The ground-state spin of Fe₁₀ as a 10-site fragment of the triangular lattice

All 10 sites are Fe³⁺ (s = 5/2). H = Σ J Sᵢ·Sⱼ over 16 bonds (model values, cm⁻¹):
J = 20 on 1–2, 1–3, 2–3, 3–5, 3–6, 4–5, 4–8, 5–6, 6–7, 7–10, 8–9, 9–10
J = 10 on 5–8, 5–9, 6–9, 6–10
Without diagonalizing, which total spin from 0 to 25 has the least energy E(S)? M is the total Sᶻ.

Bounds, including those in the coupled state's steps, are rounded outwards (lower ones down, upper ones up) unless marked “about”. Differences and the percentage come from the printed bounds.

Lieb–Mattis fails on the loop 1–2–3–1, with its 3 antiferromagnetic bonds. A best collinear state turns 3, 4, 7, 9 down and frustrates 1–2, 5–6, 5–8, 6–10, for an energy −1750 + 2×375 = −1000 and |M| = 5. Others tie with it at |M| = 0.

S(A) sums the spins on the sites A, and a ⊗ b → c gives the sizes of two spins and of their sum. In a coupled state Sᵢ acts as gᵢS(A) (projection theorem), with g = 1 at first. Joining A to B adds the energy K times the product S(A)·S(B), where K = Σ J gᵢgⱼ over the bonds between them:
  Align S(5,8) to 5: g = 1/2, inner bonds 10×6.25 = 62.5.
  Align S(6,10) to 5: g = 1/2, inner bonds 10×6.25 = 62.5.
  S₁ with S₂, 5/2 ⊗ 5/2 → 2: product (6 − 8.75 − 8.75)/2 = −5.75, K = 20, energy −115; g scales by 1/2 and 1/2.
  S(6,10) with S₇, 5 ⊗ 5/2 → 5/2: product (8.75 − 30 − 8.75)/2 = −15, K = 2×20×(1/2) = 20, energy −300; g scales by (30 − 15)/8.75 = 12/7 and −5/7.
  S₄ with S(5,8), 5/2 ⊗ 5 → 5/2: product (8.75 − 8.75 − 30)/2 = −15, K = 2×20×(1/2) = 20, energy −300; g scales by (8.75 − 15)/8.75 = −5/7 and 12/7.
  S(4,5,8) with S(6,7,10), 5/2 ⊗ 5/2 → 5: product (30 − 8.75 − 8.75)/2 = 6.25, K = 20×(6/7)×(6/7) = 720/49, energy 4500/49; g scales by 1/2 and 1/2.
  S(4…8,10) with S₉, 5 ⊗ 5/2 → 5/2: product (8.75 − 30 − 8.75)/2 = −15, K = 2×10×(3/7) + 2×20×(3/7) = 180/7, energy −2700/7; g scales by (30 − 15)/8.75 = 12/7 and −5/7.
  S(1,2) with S(4…10), 2 ⊗ 5/2 → 9/2: product (24.75 − 6 − 8.75)/2 = 5, K = 0, energy 0; g scales by (6 + 5)/24.75 = 4/9 and 5/9.
  S(1,2,4…10) with S₃, 9/2 ⊗ 5/2 → 2: product (6 − 24.75 − 8.75)/2 = −13.75, K = 2×20×(2/9) + 2×20×(20/49) = 11120/441, energy < −346.7.
So min E ≤ 2×62.5 − 115 − 2×300 + 4500/49 − 2700/7 − 346.7 < −1230.5, with S = 2. A matrix-product state certifies E(1) ≤ −1282.3. Any sector with a lower bound above that is out.

Split H − 60M into solvable pieces, whose minima add up to a lower bound. M′ is a piece's own M:
  10 S₉·S(8,10) is least at 5/2 ⊗ 5 → 5/2: 10×(−15) = −150
  10 S(1,2,3)² − 60M′ is least at spin 5/2: 10×8.75 − 60×(5/2) = −62.5
  10 S(3,5,6)² is least at spin 1/2: 10×0.75 = 7.5
  5 S(4,5,8)² − 30M′ is least at spin 5/2: 5×8.75 − 30×(5/2) = −31.25; likewise S(6,7,10)²
  10 S(4,9)·S(5,8) − 30M′ is least at 5 ⊗ 5 → 2: 10×(−27) − 30×2 = −330; likewise S(6,10)·S(7,9)
Bonds in several pieces get their full J: 2×10 = 20 on 4–5, 4–8, 8–9 (and bonds equivalent by symmetry). The pieces' fields total 60 on 1, 2, 3; 2×30 = 60 on 4…10. Subtract the squares' s(s+1) terms, 787.5. The sum is −150 − 62.5 + 7.5 − 2×31.25 − 2×330 − 787.5 = −1715, so at M = S, E(S) ≥ −1715 + 60S. That reaches −1282.3 at S ≈ 7.21, and excludes S ≥ 8.

A moment bound minimizes ⟨H⟩ requiring only ⟨O†O⟩ ≥ 0 for spin polynomials O of a given degree (at degree 3, scalars and vectors on connected sites), and that S² acts as S(S+1) in the moments used. Optimality adds two facts about a sector's lowest state: ⟨[H, Sᵢ·Sⱼ×Sₖ]⟩ = 0, and ⟨[O, [H, O]]⟩ ≥ 0 for O = Σ c Sᵢ·Sⱼ. Certified bounds on E(S) (costs are for S = 1), with a dash where one wasn't run:
S | multiplets | degree 1 (22 moments, <0.1 s) ≥ | degree 2 (416, 0.3 s) ≥ | + optimality (416, 0.6 s) ≥ | + degree 3 (1823, 4 s) ≥ | trial ≤
0 | 70,146 | −1485.8 | −1284.9 | −1283.0 | −1276.8 | −1272.1
1 | 204,050 | −1506.4 | −1291.1 | −1289.0 | −1283.2 | −1282.3
2 | 319,725 | −1506.6 | −1285.6 | −1283.3 | −1277.5 | −1271.9
3 | 407,925 | −1493.7 | −1268.5 | – | – | –
4 | 463,155 | −1467.3 | −1240.3 | – | – | –
5 | 484,155 | −1431.7 | −1203.2 | – | – | –
6 | 473,670 | −1388.9 | −1158.0 | – | – | –
7 | 437,590 | −1339.0 | −1104.6 | – | – | –
The spins not listed are already excluded.

Degree 1 removes none; degree 2 removes S = 3 to 7; optimality removes none; degree 3 removes S = 0 and 2. E(1) is enclosed to 0.9 cm⁻¹ (0.070% of 1282.3). So the ground state has S = 1, and not the collinear 0 or 5. The lowest level of another spin lies between −1277.5 + 1282.3 = 4.8 and −1272.1 + 1283.2 = 11.1 cm⁻¹ higher. In H − hM, no higher spin crosses before h = 4.8 cm⁻¹, about 5.1 T at g = 2 (0.9337 cm⁻¹ per tesla).

Uncertified mean ⟨Sᶻᵢ⟩ at M = S = 1 in the last relaxation (trial state in brackets): 0.59 (0.60) on {1,2}, −1.19 (−1.20) on {3}, −1.05 (−1.06) on {4,7}, 0.89 (0.89) on {5,6}, 1.25 (1.26) on {8,10}, −1.17 (−1.18) on {9}.